Rydberg blockade on a king's graph with vacancies (30 atoms), at detuning Δ = 2

30 atoms sit on a square grid of spacing 1 (dots are empty):
  .  1  2  3  4  5
  6  .  7  8  9 10
 11 12  . 13 14 15
 16 17 18 19  . 20
  . 21 22 23  . 24
 25 26 27 28 29 30
A radius of 1.6 blockades 73 pairs. No such pair may be doubly excited. In units of half the Rabi frequency, H = −Σ σˣᵢ − Δk on the allowed configurations, where k counts excited atoms and Δ = 2. Bound the lowest energy E₀.

Bounds, including those on Hψ/ψ, ⟨k⟩ and the cliques' levels, are rounded outwards (lower ones down, upper ones up). Widths come from the printed bounds.

Keeping the blockade only inside the cliques {1,6}, {2,3,7,8}, {4,5,9,10}, {11,12,16,17}, {13,18,19}, {14,15,20}, {21,25,26}, {22,23,27,28}, {24,29,30} enlarges the space, which can only lower the energy. Each clique is then a superatom whose drive grows as √size, with lowest level −(2 + √(4 + 4×4))/2 > −3.237, −(2 + √(4 + 4×3))/2 = −3 and −(2 + √(4 + 4×2))/2 > −2.733, so E₀ ≥ −4×3.237 − 4×3 − 2.733 = −27.681.

Off-diagonal elements are ≤ 0, so E₀ ≥ min Hψ/ψ for any ψ > 0 (Barta). The N(k) configurations with k excitations leave at most F(k) atoms free to be excited. Take ψ = 0.85ᵏ. Then Hψ/ψ (last column) is lowest for an excited set that leaves the most free:
k | N | such a set | its free atoms | F | −k/0.85 − 2k − 0.85F ≥
0 | 1 | {} | {1…30} | 30 | −25.5
1 | 30 | {25} | {1…20,22,23,24,27,28,29,30} | 27 | −26.13
2 | 362 | {20,30} | {1…13,16,17,18,19,21,22,23,25,26,27,28} | 24 | −26.76
3 | 2289 | {6,16,25} | {2,3,4,5,7,8,9,10,13,14,15,18,19,20,22,23,24,27,28,29,30} | 21 | −27.38
4 | 8304 | {6,16,25,30} | {2,3,4,5,7,8,9,10,13,14,15,18,19,20,22,23,27,28} | 18 | −28.01
5 | 17,799 | {6,16,20,25,30} | {2,3,4,5,7,8,9,10,13,18,19,22,23,27,28} | 15 | −28.64
6 | 22,373 | {1,3,5,13,15,24} | {11,12,16,17,21,22,23,25,26,27,28} | 11 | −28.41
7 | 15,790 | {1,3,5,13,15,24,25} | {11,12,16,17,22,23,27,28} | 8 | −29.04
8 | 5657 | {1,3,5,11,13,15,24,25} | {22,23,27,28} | 4 | −28.82
9 | 789 | {1,3,5,11,13,15,21,23,24} | {} | 0 | −28.59
So this ψ gives E₀ ≥ −29.04. From above, ψ = 1.3ᵏ weights the rows by N×1.69ᵏ ≈ 1, 50.7, 1034, 11,049, 67,738, 245,374, 521,248, 621,712, 376,426, 88,727. The unrounded weights give ⟨k⟩ ≥ 6.632, so E₀ ≤ −(2 + 2/1.3)⟨k⟩ ≤ −23.46.

Now let ψ be any function of k. Barta gives E₀ ≥ −28.69 if every ratio r(k) = ψ(k+1)/ψ(k) has F(k)r(k) ≤ 28.69 − 2k − k/r(k−1). Rounding each down:
  r(0) = 28.69/30 → 0.956
  r(1) = (28.69 − 2 − 1/0.956)/27 → 0.949
  r(2) = (28.69 − 4 − 2/0.949)/24 → 0.94
  r(3) = (28.69 − 6 − 3/0.94)/21 → 0.928
  r(4) = (28.69 − 8 − 4/0.928)/18 → 0.909
  r(5) = (28.69 − 10 − 5/0.909)/15 → 0.879
  r(6) = (28.69 − 12 − 6/0.879)/11 → 0.896
  r(7) = (28.69 − 14 − 7/0.896)/8 → 0.859
  r(8) = (28.69 − 16 − 8/0.859)/4 → 0.844
and finally 28.69 − 18 − 9/0.844 ≈ 0.026 ≥ 0. This is a tridiagonal eigenproblem with squared off-diagonals (k+1)F(k) = 30, 54, 72, 84, 90, 90, 77, 64, 36. Rayleigh's upper bound replaces F(k) by its mean (k+1)N(k+1)/N(k), giving 30, 2²×362/30 ≈ 48.3, 3²×2289/362 ≈ 56.9, 4²×8304/2289 ≈ 58.0, 5²×17799/8304 ≈ 53.6, 6²×22373/17799 ≈ 45.3, 7²×15790/22373 ≈ 34.6, 8²×5657/15790 ≈ 22.9, 9²×789/5657 ≈ 11.3.

Barta's and Rayleigh's bounds, each optimized separately, with parameters counted after symmetry and widths relative to the 6.7748 that driving provably gains below −18:
  ψ(k), from the two tridiagonal eigenvalues (9 parameters): [−28.6831, −23.5407], 76%
  a factor per excited atom (30 parameters, 1 s): [−27.6137, −24.5313], 45%
  × a function of k (38 parameters, 2 s): [−27.3006, −24.5400], 41%
  × a factor per free atom (65 parameters, 12 s): [−25.6593, −24.7360], 14%
  eigenvector (all 73,394 configurations, 1 s): [−24.7749, −24.7748]

Elsewhere ψ(k) gives [−6.46, −5.88] at Δ = −4, [−17.11, −13.55] at Δ = 0 and [−181.79, −180.56] at Δ = 20. For large Δ the ends approach −9Δ − 36/Δ and −9Δ − 11.3/Δ.